A donor in a prolate valley and a magnetic field

The masses along x, y and z are 1, 1 and 2. In effective atomic units H = ½(p_x + A_x)² + ½(p_y + A_y)² + 0.25p_z² − 1/r, with A = 0.025(−y, x, 0) for a field B = 0.05. Enclose E, the second level with L_z = m = 0 and even parity under z → −z, in the 3D continuum.

Bounds are rounded outwards (lower ones down, upper ones up). Gaps and percentages come from the printed numbers.

Without the attraction the spectrum starts at E₀ = 0.025, the lowest Landau level.

Lowering every inverse mass to 0.5 and dropping the harmonic term leaves a Coulomb level with n = 2, so E ≥ −1/(2·0.5·2²) ≥ −0.2500.

To prove E ≥ ε, show that H − ε has at most one negative eigenvalue. For a share t of the kinetic energy, write H − ε = [t(p² + λ²)/2 − 1/r] + W. The bracket is diagonal in the Sturmians, which are Coulomb functions with the common exponent λ and ⟨1/r⟩ = 1. Its entries are tλn − 1, with n = radial nodes + ℓ + 1, so only the first few are negative. W is a sum of squares ‖Xψ‖². Projecting each Xψ on a few Sturmians can only lower it, and leaves a finite matrix (Bazley–Fox).

Take t = 0.5, λ = 0.89 and ε = −0.1856, so that W = 0.25|p_x − ip_y − 0.025i(x − iy)|² + 0.00015625(x² + y²) + 0.000075 in this sector, where |X|² means X†X. Drop the last term, which is positive. Let c₁ to c₈ be ψ's coefficients on (nℓ) = 1s, 2s, 3s, 3d, 4s, 4d, 5s, 5d. The bracket is nonnegative on all others, and on these it gives
  −0.555c₁² − 0.11c₂² + 0.335c₃² + 0.335c₄² + 0.78c₅² + 0.78c₆² + 1.225c₇² + 1.225c₈².
Projected on n ≤ 3, the term in |p_x − ip_y − 0.025i(x − iy)|² adds
  0.11990(c₁ + 0.59987c₂ − 0.60263c₃ + 0.89981c₄ − 0.43157c₅ + 0.39642c₆ + 0.026193c₇ − 0.021915c₈)²
  + 0.10987(c₂ + 0.28520c₃ − 0.11865c₄ − 1.0182c₅ + 0.94128c₆ + 0.057323c₇ − 0.047960c₈)².
The term in x² + y² adds
  4.4328e-4(c₁ − (3√2/2)c₂ + √3 c₃ − (√6/2)c₄ − (1/2)c₅ + (1/2)c₆)²
  + 0.0011082(c₂ − √6 c₃ + (2√3/5)c₄ + (3√2/2)c₅ − (9√2/10)c₆ − (√10/5)c₇ + (√7/5)c₈)².
The sum has the diagonal −0.435, 0.0461, 0.395, 0.435, 0.921, 0.898, 1.23, 1.23. Eliminating c₈ down to c₁ gives the pivots 1.23, 1.23, 0.898, 0.903, 0.433, 0.383, 0.0058, −0.828. With only one negative pivot, E ≥ −0.1856.

Now every square is projected on n ≤ N + 1 and ℓ ≤ max ℓ + 1. The upper bound is Rayleigh–Ritz's on n ≤ N, with its own λ, and both are checked in interval arithmetic.
N | max ℓ | functions | λ | t | lower | upper | gap/binding | seconds, given λ
2 | 1 | 2 | 0.9 | 0.48 | −0.186 | −0.1439 | 0.24 | 0.05
3 | 2 | 4 | 0.85 | 0.49 | −0.171 | −0.1481 | 0.13 | 0.05
5 | 4 | 9 | 0.85 | 0.47 | −0.1593 | −0.15311 | 0.035 | 0.05
7 | 6 | 16 | 0.85 | 0.46 | −0.1562 | −0.15361 | 0.014 | 0.07
10 | 9 | 30 | 0.85 | 0.46 | −0.15466 | −0.153721 | 0.0053 | 0.07
14 | 13 | 56 | 0.85 | 0.46 | −0.15411 | −0.153737 | 0.0021 | 0.07
20 | 17 | 108 | 0.85 | 0.46 | −0.15388 | −0.153741 | 7.8e-4 | 0.1
28 | 21 | 198 | 0.85 | 0.46 | −0.153793 | −0.1537416 | 2.9e-4 | 0.1
40 | 27 | 378 | 0.85 | 0.46 | −0.153760 | −0.1537416 | 1.0e-4 | 0.3
55 | 35 | 684 | 0.85 | 0.46 | −0.1537488 | −0.1537417 | 4.0e-5 | 1
The binding energy obeys 0.1787417 ≤ E₀ − E ≤ 0.1787488, and relative gaps use its lower end. The earlier lower bounds fall short of the best upper one by 54% (heaviest mass) and 18% (the worked projection).

At N = 28 and ε = −0.153793, W = 0.27|p_x − ip_y − 0.025i(x − iy)|² + 0.00014375(x² + y²) + 0.02p_z² + 0.001118. Without the term in |p_x − ip_y − 0.025i(x − iy)|², the bound is −0.250; without x² + y², the bound is −0.1562; without p_z², the bound is −0.1590.

Keeping only the lowest angular momenta, at N = 28 and the same λ, with t searched afresh:
max ℓ | its weight in ψ at N = 55 (uncertified) | lower | upper
0 | 0.9714 | −0.1595 | −0.1441
2 | 0.0274 | −0.15398 | −0.15313
4 | 0.0011 | −0.153798 | −0.153718
6 | 3.3e-5 | −0.153793 | −0.1537408
8 | 8.3e-7 | −0.153793 | −0.1537415

The best Ritz function's moments (uncertified) are ⟨1/r⟩ ≈ 0.327, ⟨x² + y²⟩ ≈ 15.7, ⟨z²⟩ ≈ 8.31, ⟨p_x² + p_y²⟩ ≈ 0.215 and ⟨p_z²⟩ ≈ 0.244.

Other levels, bounded the same way:
sector | level | lower | upper | level − E ≥ | ≤
m = 0, odd in z | 1 | −0.18339 | −0.18338 | −0.02965 | −0.02963
m = −1, even in z | 1 | −0.16073 | −0.16071 | −0.00699 | −0.00696
m = −1, odd in z | 1 | −0.08546 | −0.08545 | 0.06828 | 0.06830
m = 0, even in z | 1 | −0.62026 | −0.62023 | −0.46652 | −0.46648

Varying B:
B | E₀ | binding at least | at most
0.015 | 0.0075 | 0.16592 | 0.16595
0.035 | 0.0175 | 0.17380 | 0.17383
0.05 | 0.025 | 0.17874 | 0.17875
0.07 | 0.035 | 0.18423 | 0.18426